A sum of squares for two coupled anharmonic coordinates

(a) A particle in two dimensions has H = −∇² + V with V = x²y²/4 + y⁴/4 + x²y/4 + x²/4 (ħ²/2m = 1). E₀ is its lowest energy. Enclose E₀ between a sum of squares and a Gaussian.
(b) As in (a), with V = x²y²/2 + y⁴/4 + x²y/4 + x²/4.

Bounds are rounded outwards (lower ones down, upper ones up). Gaps and percentages come from the rounded numbers as printed.

(a) For any real vector field W, H = ΣAᵢ†Aᵢ + U with Aᵢ = ∂ᵢ + Wᵢ and U = V + div W − |W|². So E₀ ≥ min U.

W = (5x/12, 5y/12) has div W = 5/6 and |W|² = 25x²/144 + 25y²/144, so
  U = x²y²/4 + y⁴/4 + x²y/4 + 11x²/144 − 25y²/144 + 5/6
    = (1/4)(y² − 17/36)² + (1/4)(xy + x/2)² + x²/72 + y²/16 + 4031/5184
and E₀ ≥ 4031/5184 > 0.777.

W = (5x/12, 2y/3) has div W = 13/12 and |W|² = 25x²/144 + 4y²/9, so
  U = x²y²/4 + y⁴/4 + x²y/4 + 11x²/144 − 4y²/9 + 13/12
    = (1/4)(y² − 8/9)² + (1/4)(xy + x/2)² + x²/72 + 287/324
and E₀ ≥ 287/324 > 0.885.

Upper bound. Let ψ² be Gaussian with variances (α, β) and mean (0, y₀), so that its kinetic energy is 1/(4α) + 1/(4β). Here ⟨V⟩ = y₀²α/4 + αβ/4 + y₀⁴/4 + 3y₀²β/2 + 3β²/4 + y₀α/4 + α/4. With α = 1, β = 1/2 and y₀ = 0, E₀ ≤ (1/4 + 1/2) + (1/8 + 3/16 + 1/4) = 21/16 < 1.313.

So 0.885 ≤ E₀ ≤ 1.313, a gap of 34% of the zero-point energy. Numerically (uncertified) E₀ ≈ 1.2673. On the same scale the lower bounds 0.777 and 0.885 miss it by 39% and 30%, and the upper by 3.6%.

(b) W = (9x/20, 9y/20) has div W = 9/10 and |W|² = 81x²/400 + 81y²/400, so
  U = x²y²/2 + y⁴/4 + x²y/4 + 19x²/400 − 81y²/400 + 9/10
    = (1/4)(y² − 17/40)² + (1/2)(xy + x/4)² + 13x²/800 + y²/100 + 5471/6400
and E₀ ≥ 5471/6400 > 0.854.

W = (7x/16, 5y/8) has div W = 17/16 and |W|² = 49x²/256 + 25y²/64, so
  U = x²y²/2 + y⁴/4 + x²y/4 + 15x²/256 − 25y²/64 + 17/16
    = (1/4)(y² − 25/32)² + (1/2)(xy + x/4)² + 7x²/256 + 3727/4096
and E₀ ≥ 3727/4096 > 0.909.

Upper bound. Here ⟨V⟩ = y₀²α/2 + αβ/2 + y₀⁴/4 + 3y₀²β/2 + 3β²/4 + y₀α/4 + α/4. With α = 3/4, β = 1/2 and y₀ = 0, E₀ ≤ (1/3 + 1/2) + (3/16 + 3/16 + 3/16) = 67/48 < 1.396.

So 0.909 ≤ E₀ ≤ 1.396, a gap of 36% of the zero-point energy. Numerically (uncertified) E₀ ≈ 1.3628. On the same scale the lower bounds 0.854 and 0.909 miss it by 37% and 33%, and the upper by 2.4%.